Randomly frozen atoms in a harmonic ABAB chain: the zero-point energy

Atoms of mass 1 (A) and 2 (B) on the infinite ABAB chain (sites of two types alternate) have one displacement x each. An A site (1/2 of all) has 2 neighbours, and a B site has 2 neighbours. A bond costs ½K(x_i − x_j)², with K = 1. Independently, with probability 1/2, each atom is frozen in place.
Bound the quantum ground-state energy per atom, e, with ħ = 1.

Bounds and ranges, including those in percent, are rounded outwards (lower ends down, upper ends up). Gaps and other percentages come from the printed bounds.

Let ξ = 1 or 0 be the factor on an atom's inverse mass, so that ξ_k = ⟨ξᵏ⟩ = 1/2 for every k ≥ 1. With D the force-constant matrix in mass-weighted coordinates, e = ½ tr √D per atom. This is 0.545326 to 0.545366 if every ξ = 1, and 0 if every ξ = 0. It is jointly concave in the ξ's and, as a trace norm, jointly convex in their square roots. By Jensen's inequality, the uniform crystal with ξ = 1/2 gives e ≤ 0.386, and that with ξ = 1/4 = ⟨√ξ⟩² gives e ≥ 0.272. The latter is also the energy of two pure domains, up to rounding.

At most μ₀ = 1/2 mode per atom can have ω > 0. The moments μ_k = tr Dᵏ per atom are sums over closed walks on the atoms. Staying has the weight 2/m on A and 2/m on B, and stepping along a bond −K/m. Using one atom j times brings a factor ξ_j:
μ₁ = (3/2)ξ₁ = 3/4
μ₂ = (5/2)ξ₂ + ξ₁² = 3/2
μ₃ = (9/2)ξ₃ + (9/2)ξ₁ξ₂ = 27/8
μ₄ = (17/2)ξ₄ + 10ξ₁ξ₃ + (9/2)ξ₂² + ξ₁²ξ₂ = 8
μ₅ = (33/2)ξ₅ + (45/2)ξ₁ξ₄ + (75/4)ξ₂ξ₃ + (15/4)ξ₁²ξ₃ + (15/4)ξ₁ξ₂² = 39/2

Now 2e sums ω over the modes, and μ_k sums ω²ᵏ. By Hölder's inequality, e ≤ ½√(μ₀μ₁) ≤ 0.3062 and e ≥ ½√(μ₁³/μ₂) ≥ 0.2651. Polynomials that are nonnegative for ω ≥ 0 and have no odd power beyond ω, summed over the modes, do better:
(ω − 1)²(ω − 1.5)²(ω² + 5ω + 7.75) = ω⁶ − 8ω⁴ + 36.4375ω² − 46.875ω + 17.4375 ≥ 0, so 93.75e ≤ 17.4375μ₀ + 36.4375μ₁ − 8μ₂ + μ₃, or e ≤ 0.2925.
ω(ω − 1)²(ω − 1.5)²(124ω³ + 620ω² + 1111ω + 750) = 124ω⁸ − 842ω⁶ + 2155.75ω⁴ − 3125.25ω² + 1687.5ω ≥ 0, so 3375e ≥ 3125.25μ₁ − 2155.75μ₂ + 842μ₃ − 124μ₄, or e ≥ 0.2844.

Such polynomials with n double roots need the moments up to μ_2n, and the best roots are Gauss nodes. The moments are exact, from an expansion in the fluctuations of ξ with the listed number of terms.
n | μ_2n/μ_(2n−1) | terms | e ≥ | e ≤ | gap/upper bound | seconds from n − 1 to n
2 | 2.37 | 24 | 0.2852 | 0.2919 | 2.3% | 0.002
3 | 2.48 | 64 | 0.28851 | 0.29080 | 0.79% | 0.002
4 | 2.55 | 156 | 0.28967 | 0.29045 | 0.27% | 0.003
5 | 2.60 | 356 | 0.29002 | 0.29039 | 0.13% | 0.004
6 | 2.65 | 784 | 0.290203 | 0.290352 | 0.051% | 0.005
8 | 2.71 | 3536 | 0.290303 | 0.290339 | 0.012% | 0.01
10 | 2.75 | 15104 | 0.290324 | 0.290336 | 0.0041% | 0.05
11 | 2.77 | 30848 | 0.290328 | 0.290336 | 0.0028% | 0.1
In all, 0.290328 ≤ e ≤ 0.290336.

The random mixture lies 6.47% to 6.49% above two pure domains. At other probabilities, with n = 15:
probability | μ₁ | μ₂ | e ≥ | e ≤ | excess over domains
0.1 | 1.35 | 3.06 | 0.499090 | 0.499283 | 1.68% to 1.73%
0.25 | 1.125 | 2.4375 | 0.424342 | 0.424370 | 3.74% to 3.76%
0.75 | 0.375 | 0.6875 | 0.148233 | 0.148234 | 8.721% to 8.731%
0.9 | 0.15 | 0.26 | 0.059946 | 0.059947 | 9.918% to 9.929%